Contact forces on a line: energy bounds for AAABC with masses 1 : 4 : 4

Particles on a continuous line, at zero total momentum, have H = Σpᵢ²/2mᵢ − Σgᵢⱼ δ(xᵢ − xⱼ), with ħ = 1, masses m_A = 1, m_B = 4 and m_C = 4, and couplings g_AA = 1, g_AB = 4, g_AC = 2 and g_BC = 0. Like particles are bosons. Bound the bottom E of the spectrum of AAABC, and test its stability.

Bounds given as decimals are rounded outwards (lower ones down, upper ones up), and decimal values of ε down. Percentages come from the printed numbers.

Pairs. If the kinetic energy is shared out as Σaᵢⱼpᵢⱼ², with pᵢⱼ conjugate to xᵢ − xⱼ, each attractive pair contributes at least −g²/4a. With μ the reduced mass, the naive a = 1/(8μ) drops the pairs' overall motion, and Hall and Post's a = (mᵢ + mⱼ)/(2μΣm) does not. Their optimized version also mixes spectators' momenta into each pᵢⱼ (particles are numbered alphabetically). Percentages are gaps to the best upper bound, relative to its size.
The attractive pairs AA, AB and AC get a = (1/4, 5/32, 5/32) and E ≥ 3 × (−1) + 3 × (−128/5) + 3 × (−32/5) = −99 (162%), or a = (2/11, 25/88, 25/88) and E ≥ 3 × (−11/8) + 3 × (−352/25) + 3 × (−88/25) = −2277/40 (51%). With p₁₂ = (p₁ − p₂)/2, p₁₄ = (p₁ − p₄)/2 − (5/16)(p₂ + p₃) − (7/32)p₅ and p₁₅ = (p₁ − p₅)/2 − (11/82)(p₂ + p₃) − (5/82)p₄, the shares can be a = (0.14548, 0.43988, 0.24988), rounded down, and E ≥ −44.45 (18%).

Orderings. Cut space into the orderings of the particles, and split each contact's g into shares y and y′ for the two orderings that meet there. In one ordering, give the particles numbers u that step up by y from left to right. Completing the squares |∂ᵢΨ + 2mᵢuᵢΨ|², with Σmu shifted to 0, absorbs those shares and leaves the energy ε = −2[Σmu² − (Σmu)²/Σm], so E ≥ min ε. One choice is y = g/2. Another is Barta's, 2mᵢuᵢ = −∂ᵢ ln ψ for ψ = exp(−Σκᵢⱼ|xᵢ − xⱼ|) with κ = μg, and then ε is ψ's local energy. Mirror images are counted together.
Here κ = 1/2 (AA), 16/5 (AB), 8/5 (AC) and 0 (BC).
ordering | ε for y = g/2 | 2mu from ψ | its ε
AAABC | −311/11 | −29/5, −24/5, −19/5, 48/5, 24/5 | −1249/25
AAACB | −119/11 | −29/5, −24/5, −19/5, 24/5, 48/5 | −1249/25
AABAC | −925/11 | −29/5, −24/5, 16/5, 13/5, 24/5 | −897/25
AABCA | −223/11 | −29/5, −24/5, 16/5, 8/5, 29/5 | −1169/25
AACAB | −665/11 | −29/5, −24/5, 8/5, −3/5, 48/5 | −1009/25
AACBA | −159/11 | −29/5, −24/5, 8/5, 16/5, 29/5 | −1169/25
ABAAC | −77 | −29/5, −16/5, 8/5, 13/5, 24/5 | −641/25
ABACA | −808/11 | −29/5, −16/5, 8/5, 8/5, 29/5 | −913/25
ACAAB | −691/11 | −29/5, −8/5, −8/5, −3/5, 48/5 | −753/25
BAAAC | −727/11 | −48/5, 3/5, 8/5, 13/5, 24/5 | −481/25
Halving is limited by AABAC, where u = (0, 1/2, 5/2, 9/2, 11/2) and E ≥ −2[333/2 − 37²/11] = −925/11 (123%). Barta's choice is limited by AAABC, and gives E ≥ −1249/25 (32%).

Best shares. Maximizing min ε, with y + y′ ≥ g at each contact, is a convex problem, whose solution is rounded here. The last column compares its multipliers with the orderings' probabilities in the best one-term trial state, each rounded so that they add up to 1.
ordering | y | ε | probability
AAABC | 0.5, 0.5, 2.59, −0.37 | −38.38 | 0.095 / 0.078
AAACB | 0.5, 0.5, 2.22, 0.37 | −38.38 | 0.059 / 0.048
AABAC | 0.5, 2.3, 1.41, −0.4 | −38.38 | 0.113 / 0.122
AABCA | 0.5, 2.5, −0.13, 2.4 | −38.39 | 0.170 / 0.148
AACAB | 0.5, 2.1, −0.22, 1.63 | −38.25 | 0.073 / 0.067
AACBA | 0.5, 2.31, 0.13, 2.37 | −38.30 | 0.147 / 0.133
ABAAC | 2.07, 1.7, 0.5, −0.2 | −38.47 | 0.090 / 0.121
ABACA | 2.2, 1.5, −0.31, 2.2 | −38.41 | 0.146 / 0.148
ACAAB | 2.05, −0.1, 0.5, 1.8 | −38.43 | 0.068 / 0.074
BAAAC | 1.93, 0.5, 0.5, −0.05 | −38.46 | 0.039 / 0.061
So E ≥ −38.47, and with six decimals in y, E ≥ −38.38 (1.6%, 0.1 s).

Upper bounds. The state exp(−Σ c × gap between neighbours) is continuous if each rate c depends only on the two groups that the gap separates, and an ordering then has weight Π1/c, as does its mirror image.
Barta's ψ has c = 29/5 (A|AABC), 48/5 (B|AAAC), 24/5 (C|AAAB), 53/5 (AA|ABC), 9 (AB|AAC), 37/5 (AC|AAB) and 72/5 (BC|AAA), and the weighted mean of its ε gives E ≤ −36.22. Rates (5.5, 11, 6.7, 10, 10, 9, 14) give −37.44, and a sum of six such terms gives −37.77 (3.9 s).

Result. The same method bounds the fragments, whose energies are the break-up thresholds. For the whole cluster, −38.38 ≤ E ≤ −37.77. The thresholds obey E(AAAB) ≥ −25.26, E(AABC) ≥ −22.27, E(AAB) + E(AC) ≥ −16.34 and E(AAC) + E(AB) ≥ −10.63, and the rest are no lower than the last, so AAABC is stable by at least 12.